Foreseeing from small pieces where a 2-RDM bound needs help: 10 electrons in 9 orbitals of the molecule CNC(C)Cl with its C1–N bond stretched to 2.70 Å

The molecule C₃H₈ClN (SMILES CNC(C)Cl, with its heavy atoms numbered from the left), with its C1–N bond stretched from 1.45 to 2.70 Å. Bond lengths in Å: C1–H6 1.10; C1–H7 1.09; N–H9 1.01. We keep 10 electrons in 9 localized RHF/6-31G orbitals, and freeze the other 40. Filled in the mean field: 1 = σ(N–H9), 2 = σ(C1–H7), 3 = σ(C1–H6), 4 = sp(N), 5 = σ(C1–N). Empty: 6 = σ*(C1–N), 7 = σ*(C1–H6), 8 = σ*(C1–H7), 9 = σ*(N–H9).

H = Σ h_pq E_pq + ½ Σ (pq|rs)(E_pq E_rs − δ_qr E_ps), where E_pq = a_p†a_q + b_p†b_q, and a and b annihilate up and down electrons. Our bounds are for this finite model, defined by these rounded integrals, with h_pq = h_qp, (pq|rs) = (qp|rs) = (rs|pq) and all others zero. Repulsion integrals under 15 were replaced by their mean field. All energies are in millihartree.
h11 = −4006, h22 = −3470, h33 = −3458, h44 = −3779, h55 = −3627, h66 = −3478, h77 = −2547, h88 = −2551, h99 = −2908, h12 = 1, h13 = −2, h14 = −196, h15 = −146, h16 = −4, h19 = −495, h23 = −162, h24 = −6, h25 = −14, h26 = −32, h27 = −60, h28 = −290, h35 = −30, h36 = −33, h37 = −294, h38 = −60, h45 = −95, h46 = 73, h49 = −57, h56 = 240, h57 = −17, h58 = −48, h59 = −37, h67 = −5, h68 = −4, h69 = −11, h78 = −17, h79 = −3
(11|11) = 757, (11|22) = 159, (11|33) = 165, (11|44) = 510, (11|55) = 416, (11|66) = 331, (11|77) = 162, (11|88) = 158, (11|99) = 678, (22|22) = 693, (22|33) = 414, (22|44) = 180, (22|55) = 275, (22|66) = 393, (22|77) = 409, (22|88) = 636, (22|99) = 154, (33|33) = 691, (33|44) = 170, (33|55) = 277, (33|66) = 392, (33|77) = 634, (33|88) = 409, (33|99) = 159, (44|44) = 730, (44|55) = 446, (44|66) = 361, (44|77) = 169, (44|88) = 175, (44|99) = 489, (55|55) = 471, (55|66) = 420, (55|77) = 268, (55|88) = 267, (55|99) = 390, (66|66) = 480, (66|77) = 379, (66|88) = 381, (66|99) = 313, (77|77) = 634, (77|88) = 402, (77|99) = 156, (88|88) = 635, (88|99) = 152, (99|99) = 666
(14|14) = 32, (15|15) = 28, (16|16) = 20, (19|19) = 172, (23|23) = 18, (26|26) = 28, (27|27) = 20, (28|28) = 158, (36|36) = 28, (37|37) = 158, (38|38) = 20, (45|45) = 36, (46|46) = 23, (49|49) = 30, (56|56) = 162, (59|59) = 16, (67|67) = 21, (68|68) = 21, (78|78) = 18
(11|14) = 22, (11|15) = 25, (11|16) = 27, (11|19) = 50, (11|28) = 15, (11|45) = −18, (11|49) = 36, (11|56) = −158, (11|59) = 26, (22|16) = −21, (22|19) = 15, (22|23) = 19, (22|37) = 94, (22|38) = 30, (22|45) = 18, (22|56) = 122, (22|58) = 24, (22|67) = −26, (33|16) = −22, (33|23) = 20, (33|27) = 30, (33|28) = 94, (33|56) = 123, (33|57) = 26, (33|68) = −24, (44|14) = 36, (44|16) = 22, (44|19) = 136, (44|37) = 18, (44|46) = −24, (44|56) = −170, (44|57) = −18, (44|69) = 25, (55|15) = 29, (55|19) = 92, (55|26) = 16, (55|28) = 43, (55|35) = 15, (55|36) = 16, (55|37) = 43, (55|45) = 27, (55|46) = −24, (55|56) = −85, (66|16) = −17, (66|19) = 69, (66|28) = 88, (66|37) = 88, (66|45) = 24, (66|46) = −15, (66|56) = 28, (77|16) = −21, (77|27) = 23, (77|28) = 94, (77|37) = −24, (77|56) = 117, (77|57) = 25, (77|68) = −19, (88|16) = −20, (88|28) = −24, (88|37) = 94, (88|38) = 24, (88|45) = 16, (88|56) = 117, (88|58) = 22, (88|67) = −20, (99|15) = 16, (99|16) = 25, (99|49) = 29, (99|56) = −146, (99|59) = 21
(14|19) = 15, (14|49) = 24, (15|16) = −19, (15|19) = 15, (15|56) = −20, (15|59) = 16, (19|56) = −58, (23|27) = 16, (23|38) = 16, (25|26) = 17, (26|68) = 21, (27|78) = 16, (28|37) = 41, (28|56) = 39, (35|36) = 17, (36|67) = 20, (37|56) = 39, (38|78) = 16, (45|46) = −27

We want to raise a lower bound on the energy E of the lowest singlet. In a large molecule, trying every condition would be too slow. Can small pieces of it, as in the method of increments, tell us which to add? The variational 2-RDM (two-electron reduced density matrix) lower bound, or bootstrap, is a semidefinite program. Its unknowns are the one- and two-body moments (expectation values), and it minimizes ⟨H⟩ under conditions that the true state meets. The moments that it finds, the minimizer, need not be those of any state. They can be taken real, and averaged over spin rotations. We start with the sum rules ⟨N⟩ = 10, ⟨E_pq N⟩ = 10⟨E_pq⟩ and ⟨S²⟩ = 0, and with ⟨O†O⟩ ≥ 0 for every O that removes two electrons (the P condition), adds two (Q) or moves one (G). At each step we try several further conditions, and keep the cheapest that gains at least half as much as the best.

For orbital 1, say, α1 = a1†a1, β1 = b1†b1, α1′ = 1 − α1, n1 = E11, and m1 = 2 − n1. A configuration lists the number of electrons in each orbital. The upper bound comes from a trial state, here the lowest singlet eigenvector, at −21635.971. Its main configurations, with their weights rounded down, are 222220000 82.9%, 222202000 10.6%, 222211000 2.1%, 220220200 0.68%, 202220020 0.67%, 022220002 0.65%. Numbers are computed in floating point unless they are called proved. Proved bounds are rounded outwards. Unproved energies and gains can be off by 1 in their last digit, as we round them so that they add up. Working uses the printed numbers, an expectation value given without working uses the unrounded moments, and a 0 may be a small number rounded.

We group each empty orbital with the filled one with which it has the largest exchange integral (pq|pq), which gives {1,9}, {2,8}, {3,7}, {4} and {5,6}. A piece is a few of these groups, with the other orbitals frozen at their mean-field occupations. P, Q and G are exact for two electrons or two holes, so the error starts with pairs of groups. We compare them with the lowest singlet of each such piece that has two to four empty orbitals.
piece | filled orbitals | largest integral that excites both | gap
{1,2,8,9} | σ(N–H9) and σ(C1–H7) | none | 0.034
{1,3,7,9} | σ(N–H9) and σ(C1–H6) | none | 0.000
{1,5,6,9} | σ(N–H9) and σ(C1–N) | (19|56) = −58 | 1.204
{2,3,7,8} | σ(C1–H7) and σ(C1–H6) | (28|37) = 41 | 0.595
{2,5,6,8} | σ(C1–H7) and σ(C1–N) | (28|56) = 39 | 1.175
{3,5,6,7} | σ(C1–H6) and σ(C1–N) | (37|56) = 39 | 1.082
If these errors simply added, the whole bound's would be 4.090.

Step 1. P, Q and G give −21643.310, which leaves a gap of 7.339. We show a few of the moments, rounded, in units of 10⁻⁴. We mostly pick ones that differ a lot from the trial state's, or that a test below depends on.
moment | meaning | trial state | minimizer
m1m2 | holes in σ(N–H9) times holes in σ(C1–H7) | 5 | 261
m1n9 | holes in σ(N–H9) times electrons in σ*(N–H9) | 336 | 404
m2n9 | holes in σ(C1–H7) times electrons in σ*(N–H9) | 4 | 292
m5n9 | holes in σ(C1–N) times electrons in σ*(N–H9) | 74 | 296
n8n9 | electrons in σ*(C1–H7) times electrons in σ*(N–H9) | 4 | 283
E91² | a pair from σ(N–H9) to σ*(N–H9) | −1750 | −1861
E91E65 | electrons from σ(N–H9) to σ*(N–H9) and from σ(C1–N) to σ*(C1–N) | 777 | 940
Against the trial state, the minimizer changes the terms of H that move no electrons by +6.65. Among the others, it saves most on moving a pair from σ(N–H9) to σ*(N–H9) (−1.90), then two electrons from σ(N–H9) and σ(C1–N) to σ*(C1–N) and σ*(N–H9) (−1.89), then a pair from σ(C1–H7) to σ*(C1–H7) (−1.33).
With K = n6 + n7 + n8 + n9 electrons excited, ⟨K(K − 1)⟩/⟨K⟩ would be 1 for double excitations alone. It is 1.02 in the trial state and 1.60 in the minimizer, whose excitations come in larger bunches.

To find the numbered tests, we scan thousands of simple inequalities at the minimizer, and pick a few that it breaks, favouring short ones with a large estimated gain.

(1) X = α1′ + α5′ − α9 takes integer values, so X(X − 1) ≥ 0.
⟨½X(X − 1)⟩ = ⟨α9 + α1′α5′ − α1′α9 − α5′α9⟩ = 117 + 12 − 106 − 73 = −50, which is impossible. The trial state gives 3.7.

Erdahl's T1 condition is ⟨O†O + OO†⟩ ≥ 0 for any sum O of products of three annihilators. The three-body terms cancel. T2 is like T1, but for products of a creator followed by two annihilators. Braces limit O to some orbitals. Doublet or quartet limits O to that spin. We can ask that a few orbitals have a positive reduced density matrix, with only the electron numbers and spins that the other orbitals can complete. Its higher moments are new unknowns, shared with any other condition on those orbitals.
A condition's cost is its number of Lagrange multipliers: one for an equation or inequality, and r(r + 1)/2 for each spin block with r rows, which makes 10044 for P, Q and G. Its gain is the rise in the bound when we add it and solve again. Its gain in its piece is defined in the same way, for the piece made of its own orbitals, with the conditions kept so far that lie there.
condition | cost | gain in its piece | gain
T1 on {1,2,8,9} | 220 | 0.019 | 0.004
T1 on {2,5,6,8} | 220 | 1.111 | 0.721
quartet T2 on {3,5,6,7} | 300 | 1.021 | 0.558
density matrix of {1,3,7,9} | 945 | 0.000 | 0.045
density matrix of {1,5,6,9} | 945 | 1.204 | 1.885
density matrix of {2,3,7,8} | 945 | 0.595 | 1.017
We keep the density matrix of {1,5,6,9}, and the gap falls to 5.454.

Step 2.
moment | meaning | trial state | minimizer
m1n8 | holes in σ(N–H9) times electrons in σ*(C1–H7) | 5 | 204
m2n6 | holes in σ(C1–H7) times electrons in σ*(C1–N) | 80 | 255
m5n9 | holes in σ(C1–N) times electrons in σ*(N–H9) | 74 | 106
n8n9 | electrons in σ*(C1–H7) times electrons in σ*(N–H9) | 4 | 211
E91E65 | electrons from σ(N–H9) to σ*(N–H9) and from σ(C1–N) to σ*(C1–N) | 777 | 896
⟨K(K − 1)⟩/⟨K⟩ is 1.44, against 1.02 in the trial state.

The negative eigenvalues of the whole T1 matrix, over spin orbitals, add up to −2389 in those units, with most weight on products of the orbitals 268 (6%), 357 (5%), 237 (4%) and 238 (4%). Those of T2 add up to −12812, led by 5†28 (2%), 6†37 (2%), 6†56 (2%) and 5†56 (2%).

(2) X = α1′ + α4′ + α5′ − α9 takes integer values, so X(X − 1) ≥ 0.
⟨½X(X − 1)⟩ = ⟨α9 + α1′α4′ + α1′α5′ − α1′α9 + α4′α5′ − α4′α9 − α5′α9⟩ = 106 + 2 + 17 − 94 + 2 − 12 − 27 = −6, which is impossible. The trial state gives 0.

(3) This tests the amplitude for moving an electron from σ(C1–N) to σ*(C1–N) with the T1 operators u = b2a6a8, v = a2a6b8 and w = b2a5a8, writing (u,v) for ⟨u†v + vu†⟩.
(u,u) = ⟨β2α6α8 + β2′α6′α8′⟩ = ⟨β2′ − β2′α6 − β2′α8 + α6α8⟩ = 121 − 67 − 102 + 44 = −4, which is already impossible
(v,v) = ⟨α2α6β8 + α2′α6′β8′⟩ = ⟨α2′ − α2′α6 − α2′β8 + α6β8⟩ = 121 − 61 − 102 + 57 = 15
(w,w) = ⟨β2α5α8 + β2′α5′α8′⟩ = ⟨α8 + β2′α5′ − β2′α8 − α5′α8⟩ = 120 + 55 − 102 − 46 = 27
(u,v) = ⟨−a2†b8†b2a8⟩ = −10
(u,w) = ⟨−a6†a5β2′ + a6†a5α8⟩ = −5 + (−8) = −13
(v,w) = 0
For O = 2u + v + w, (O,O) = 4(−4) + 15 + 27 + 4(−10) + 4(−13) + 2(0) = −66, which is impossible. The trial state gives 35.

T2′ extends T2 by letting each of its two squares add its own single annihilators, on any of the same orbitals, to O.
condition | cost | gain in its piece | gain
T1 on {3,5,6,7} | 220 | 1.021 | 0.486
quartet T2 on {1,3,7,9} | 300 | 0.000 | 0.000
quartet T2 on {2,5,6,8} | 300 | 1.111 | 0.527
density matrix of {1,2,8,9} | 945 | 0.034 | 0.030
density matrix of {2,3,7,8} | 945 | 0.595 | 0.970
quartet T2 on {1,4,5,6,9} | 1275 | 0.180 | 0.172
T2′ on {1,5,6,9} | 2928 | 0.000 | 0.000
We keep T1 on {3,5,6,7}, and the gap falls to 4.968.

Step 3.
moment | meaning | trial state | minimizer
m1n8 | holes in σ(N–H9) times electrons in σ*(C1–H7) | 5 | 197
m2n8 | holes in σ(C1–H7) times electrons in σ*(C1–H7) | 356 | 431
n8n9 | electrons in σ*(C1–H7) times electrons in σ*(N–H9) | 4 | 199
E62² | a pair from σ(C1–H7) to σ*(C1–N) | −295 | −727
E91E65 | electrons from σ(N–H9) to σ*(N–H9) and from σ(C1–N) to σ*(C1–N) | 777 | 890
⟨K(K − 1)⟩/⟨K⟩ is 1.40, against 1.02 in the trial state.

(4) This tests the amplitude for moving a pair from σ(C1–H7) to σ*(C1–N) with the T1 operators u = a2b2a8, v = a3b3a8 and w = a6b6a8.
(u,u) = ⟨α2β2α8 + α2′β2′α8′⟩ = ⟨α8 + α2′β2′ − α2′α8 − β2′α8⟩ = 13
(v,v) = ⟨α3β3α8 + α3′β3′α8′⟩ = ⟨α8 + α3′β3′ − α3′α8 − β3′α8⟩ = 181
(w,w) = ⟨α6β6α8 + α6′β6′α8′⟩ = ⟨1 − α6 − β6 − α8 + α6β6 + α6α8 + β6α8⟩ = 8485
(u,v) = ⟨a3†b3†b2a2⟩ = 51
(u,w) = ⟨a6†b6†b2a2⟩ = −363
(v,w) = ⟨a6†b6†b3a3⟩ = −253
For O = 20u − 4v + w, (O,O) = 400(13) + 16(181) + 8485 − 160(51) + 40(−363) − 8(−253) = −4075, which is impossible. The trial state gives 7872.

From here on, if no candidate gains much, we also try T2′ on one or two pieces of three groups, which we pick by an estimate on the whole molecule.
condition | cost | gain in its piece | gain
T1 on {1,3,7,9} | 220 | 0.000 | 0.000
T1 on {1,3,4,7,9} | 875 | 0.003 | 0.000
T1 on {2,3,4,7,8} | 875 | 0.570 | 0.387
density matrix of {2,3,7,8} | 945 | 0.595 | 0.784
density matrix of {2,5,6,8} | 945 | 1.175 | 0.860
density matrix of {3,5,6,7} | 945 | 0.061 | 0.278
T2′ on {1,2,8,9} | 2928 | 0.034 | 0.002
T2′ on {1,5,6,9} | 2928 | 0.000 | 0.000
T2′ on {2,3,7,8} | 2928 | 0.595 | 0.553
We keep the density matrix of {2,5,6,8}, and the gap falls to 4.108.

At two of the three steps, a condition with the largest gain in its piece also gained most in the whole. These three additions cost 2110. Leaving out each addition in turn would lose 1.072, 0.535 and 0.860. For comparison, P, Q and G would leave 2.360 with all of T1 at a cost of 32490, or 0.195 with all of T2′ at a cost of 332028.

For the conditions that we kept, the Lagrange multipliers write H as a constant plus terms with nonnegative expectation values (a sum-of-squares certificate, too long to print). Rounding them and the trial state, checking in exact arithmetic and rounding the result outwards proves −21640.080 ≤ E ≤ −21635.970.
Evaluating the certificate in the trial state shows where the remaining gap is, rounded so as to add up: 0.386 in P, 0.449 in Q, 2.438 in G, 0.300 in the density matrix of {1,5,6,9}, 0.279 in T1 on {3,5,6,7} and 0.256 in the density matrix of {2,5,6,8}.